Relaxation rate of a kinetically constrained spin chain

In equilibrium the sites of an infinite chain independently hold 0 or 1, with probabilities 2/3 and 1/3. Site i is redrawn at rate 1 in the surroundings 0·00, 0·11, 1·00, 1·01, 1·11 (the dot is site i), and is frozen otherwise. Bound the generator's gap Δ.

All bounds are rounded outwards (lower ones down, upper ones up). The percentage width comes from the printed bounds.

Minus the generator is H = Σhᵢ, where hᵢ = g(1 − average over site i), and the rate g depends on the context, which is written with a dot for that site. A site with 11 on its right is always mobile, so that string can spread to free any site, and only constants are invariant.

On 2 free sites (in parentheses) between fixed ones, the nonzero blocks of H are
0(00,01,10,11)00 (and 1 more with this spectrum): [[2,−1,−1,0], [−2,2,0,0], [−2,0,3,−1], [0,0,−2,2]]/3, characteristic polynomial x(x − 1)(3x² − 6x + 2), eigenvalues 0, (3 − √3)/3, 1, (3 + √3)/3
0(00,10,11)01 (and 1 more with this spectrum): [[1,−1,0], [−2,3,−1], [0,−2,2]]/3, characteristic polynomial x(9x² − 18x + 7), eigenvalues 0, (3 − √2)/3, (3 + √2)/3
0(00,01,10,11)11: [[1,−1,0,0], [−2,3,0,−1], [0,0,1,−1], [0,−2,−2,4]]/3, characteristic polynomial x(x − 1)(3x² − 6x + 1), eigenvalues 0, (3 − √6)/3, 1, (3 + √6)/3
0(01,11)10 (and 2 more with this spectrum): [[1,−1], [−2,2]]/3, eigenvalues 0, 1
1(00,01,10,11)11: [[2,−1,−1,0], [−2,3,0,−1], [−2,0,3,−1], [0,−2,−2,4]]/3, eigenvalues 0, 1 (×2), 2

On 3 free sites, the slowest blocks of H are
0(000,001,010,011,100,101,110,111)11: [[2,−1,0,0,−1,0,0,0], [−2,3,0,−1,0,0,0,0], [0,0,1,−1,0,0,0,0], [0,−2,−2,5,0,0,0,−1], [−2,0,0,0,4,−1,−1,0], [0,0,0,0,−2,3,0,−1], [0,0,0,0,−2,0,3,−1], [0,0,0,−2,0,−2,−2,6]]/3, characteristic polynomial x(x − 1)²(81x⁵ − 567x⁴ + 1413x³ − 1479x² + 578x − 66), eigenvalues 0, 0.194, 0.468, 1 (×2), 1.73, …
0(001,011,101,111)10: [[1,−1,0,0], [−2,3,0,−1], [0,0,1,−1], [0,−2,−2,4]]/3, characteristic polynomial x(x − 1)(3x² − 6x + 1), eigenvalues 0, (3 − √6)/3, 1, (3 + √6)/3
1(000,001,010,011,100,101,110,111)11: [[2,−1,0,0,−1,0,0,0], [−2,4,0,−1,0,−1,0,0], [0,0,1,−1,0,0,0,0], [0,−2,−2,5,0,0,0,−1], [−2,0,0,0,4,−1,−1,0], [0,−2,0,0,−2,5,0,−1], [0,0,0,0,−2,0,3,−1], [0,0,0,−2,0,−2,−2,6]]/3, characteristic polynomial x(x − 1)(x − 2)(81x⁵ − 567x⁴ + 1413x³ − 1515x² + 652x − 80), eigenvalues 0, 0.199, 0.649, 1, 1.44, …

Upper bounds. A test function Σₓe^(ikx)uₓ gives Δ ≤ f/S, its Dirichlet form over its variance, per site. Below, [w] is 1 where the string w occurs and 0 elsewhere. For u = [010101] at k = π, f sums probability × rate × |change|² over one direction of each move that contributes: 01010(1→0)00 32/6561 × 2/3 × 1; 01010(1→0)11 8/6561 × 2/3 × 1; 0101(1→0)11 4/2187 × 2/3 × 1. S is the Fourier sum of the covariances at all distances, and both come from unrounded values. The best few distinct bounds from each length of string, with k the best multiple of π/2 or π/3 for each u:
u | mean | covariance at distance 0, 1, … | k | S | f | Δ ≤
[0] | 2/3 | 2/9 | 0 | 2/9 | 34/243 | 17/27
[01] | 2/9 | 14/81, −4/81 | π | 22/81 | 34/243 | 17/33
[11] | 1/9 | 8/81, 2/81 | 0 | 4/27 | 8/81 | 2/3
[001] | 4/27 | 92/729, −16/729, −16/729 | π/2 | 124/729 | 64/729 | 16/31
[101] | 2/27 | 50/729, −4/729, 8/729 | π | 74/729 | 38/729 | 19/37
[0101] | 4/81 | 308/6561, −16/6561, 56/6561, −16/6561 | π | 484/6561 | 52/2187 | 39/121
[10101] | 4/243 | 956/59049, −16/59049, 200/59049, −16/59049, … | π | 1484/59049 | 76/6561 | 171/371
[010101] | 8/729 | 0.0109, −64/531441, 0.00232, −64/531441, … | π | 0.01706 | 104/19683 | 0.310
Optimizing u on 2, 3, 7, 9 sites (2, 4, 64, 256 parameters, 0.3 s) gives Δ ≤ 0.510, 0.373, 0.224, 0.203 at k = π.

Lower bounds. Let εₘ be the least nonzero level of m consecutive terms with the worst fixed boundary. Terms more than 2 apart commute, so their products are ≥ 0, and ‖h‖ ≤ 1. Squaring the block and adding its translates, as Knabe did, then gives Δ ≥ (mεₘ − 2²)/(m − 2), which no length below makes positive. More flexibly, a semidefinite program makes Σᵢⱼhᵢhⱼ/(m − |i − j|) − γΣhᵢ/m + Y⊗1 − 1⊗Y ≥ 0 on the block, where Y acts on the excited states of m − 1 terms, within each class of strings that they connect. Over all translates Y cancels and only distant products are missing, so H² ≥ γH and Δ ≥ γ.
m | largest matrix | εₘ ≥ | that boundary | unknowns in Y | γ | seconds
3 | 8 | 0.1835 | 0…10 | 33 | fails (≈ −0.22) | 0.03
4 | 16 | 0.1576 | 0…11 | 161 | 0.00681 | 0.09
5 | 32 | 0.1565 | 0…11 | 705 | 0.120 | 0.3
6 | 64 | 0.1477 | 0…11 | 2945 | 0.136 | 6
7 | 128 | 0.1469 | 0…11 | – | not run | 0.07
8 | 256 | 0.1433 | 0…11 | – | not run | 0.2

What mattered at m = 5. Each version of that inequality is limited by a worst block state (uncertified), whose products at distance 0, 1, … add up to about the best γ, in units of its energy. With Y = 0 it has 7, 12, 16, 27, 38% of its energy on successive terms, whereas Y forces equal shares.
version | % of its energy in the leading contexts | products by distance | γ
Y = 0 | 1·11: 50, 0·11: 34, 0·00: 15, 1·01: 1, the rest: <1 | 1.000, −0.487, −0.771, 0.065, 0.013 | none
no products beyond distance 2 | 0·00: 63, 0·11: 17, 1·11: 14, 1·00: 5, the rest: 1 | 1.000, −0.160, −0.936 | none
full | 0·00: 65, 1·11: 18, 0·11: 14, 1·00: 2, the rest: 1 | 1.000, −0.130, −0.835, 0.049, 0.036 | 0.120

So 0.136 ≤ Δ ≤ 0.203, a width of 33% of the upper bound.